Diffusion coefficient of an exclusion process with longer or concerted jumps

Each site of an infinite chain is empty (0) or holds a particle (1). Strings of adjacent sites change at these rates:
0100 ⇌ 0010: 2 both ways
0101 ⇌ 0011: 1 both ways
1100 ⇌ 1010: 1 both ways
1101 ⇌ 1011: 4 both ways
110 ⇌ 011: 2 both ways
In equilibrium the sites are independent, and 0, 1 have probabilities 3/4, 1/4. Particles are conserved, so there is no gap: if nothing else is conserved, hydrodynamics predicts that a wave of small wave number k relaxes at the rate Dk². Bound the Green–Kubo coefficient D.

Bounds are rounded outwards (lower ones down, upper ones up). Percentages come from the printed bounds, and the one after “at least” is rounded down.

The density is 1/4, and the particle number's variance per site is χ = 3/16. By the Varadhan–Spohn formula, Dχ is the infimum of ΣPc(d + δG)². The sum is over the forward moves, of probability P, rate c and particle displacement d, and δG is the change in any weighted count G of local patterns. G = 0 gives Dχ ≤ (27/256)(2) + (9/256) + (9/256) + (3/256)(4) + (3/64)(2)(4) = 45/64, so D ≤ 15/4.

Upper bounds. Let N count a pattern, with * for any site. Scaling one count optimally removes b²/A, where b = ΣPc·d·δG and A = ΣPc·δG². For G = N(1*11) − N(11*1), the flux Pc, in units of 1/131072, splits by (d, δG) as (1, −1): 3780, (1, 0): 30588, (1, 1): 6588, (1, 2): 2052, (2, −2): 243, (2, −1): 2484, (2, 0): 6834, (2, 1): 2484, (2, 2): 243. The distinct gains from a pattern of up to 4 sites that contains no 0, alone or less its mirror image:
G | b | A | D ≤
N(1*11) | 27/1024 | 801/8192 | 3.713
N(1*11) − N(11*1) | 27/512 | 1593/8192 | 3.674

Lower bounds. Take other reversible rates a, of either sign, on the same moves, such that forward minus backward rates in a window equal h(window less its last site) − h(window less its first). Then ΣPa·δG = 0 for every G, and Cauchy–Schwarz gives Dχ ≥ (ΣPad)²/Σ(Pa²/c).
With each rule padded to 4 sites (an odd extra site goes on the right), take a = 4 for 0100→0010, 3 for 0101→0011, 3 for 1100→1010, 2 for 1101→1011, 9 for 1100→0110, 9 for 1101→0111. Then h = 4[*1*] − [*11] + [1*1] + 8[11*], where brackets test a pattern. So Dχ ≥ (3/2)²/(867/256), and D ≥ 3.543.
With each rule padded to 6 sites (an odd extra site goes on the right), take a = 10 for 001000→000100, 9 for 001001→000101, 9 for 101000→100100, 8 for 101001→100101, 6 for 001010→000110, 8 for 001011→000111, 5 for 101010→100110, 7 for 101011→100111, 6 for 011000→010100, 5 for 011001→010101, 8 for 111000→110100, 7 for 111001→110101, 8 for 011010→010110, 13 for 011011→010111, 13 for 111010→110110, 18 for 111011→110111, 23 for 011000→001100, 23 for 011001→001101, 20 for 011010→001110, 20 for 011011→001111, 20 for 111000→101100, 20 for 111001→101101, 14 for 111010→101110, 14 for 111011→101111. Then h = 10[**1**] − [**1*1] − 4[**11*] + 3[**111] + [*1**1] + 3[*1*1*] − 3[*1*11] + 19[*11**] + [1**1*] − [1*1**] + 3[1*11*] + 3[1*111] − 3[11*1*] − 3[11*11]. So Dχ ≥ (57/16)²/(153345/8192), and D ≥ 3.616.

Optimizing over all patterns, or all such rates, within a window:
sites | independent choices of a | D ≥ | D ≤ | seconds
2 | – | – | 3.750 | <0.01
3 | – | – | 3.750 | <0.01
4 | 3 | 3.545 | 3.674 | <0.01
5 | – | – | 3.667 | 0.02
6 | 8 | 3.618 | 3.6617 | 0.2
7 | – | – | 3.6604 | 0.3
8 | 27 | 3.647 | 3.6599 | 1
10 | 102 | 3.6548 | – | 2

So 3.6548 ≤ D ≤ 3.6599, a width of 0.14% of the upper bound. The uncorrelated estimate G = 0 is too high by at least 2.4%. With the same rates at other densities (a on 8 sites, G on 7):
density | bound from G = 0 | D ≥ | D ≤
1/28 | 2.220 | 2.216 | 2.217
1/10 | 2.640 | 2.618 | 2.621
1/2 | 6.000 | 5.795 | 5.832
3/4 | 8.750 | 8.630 | 8.656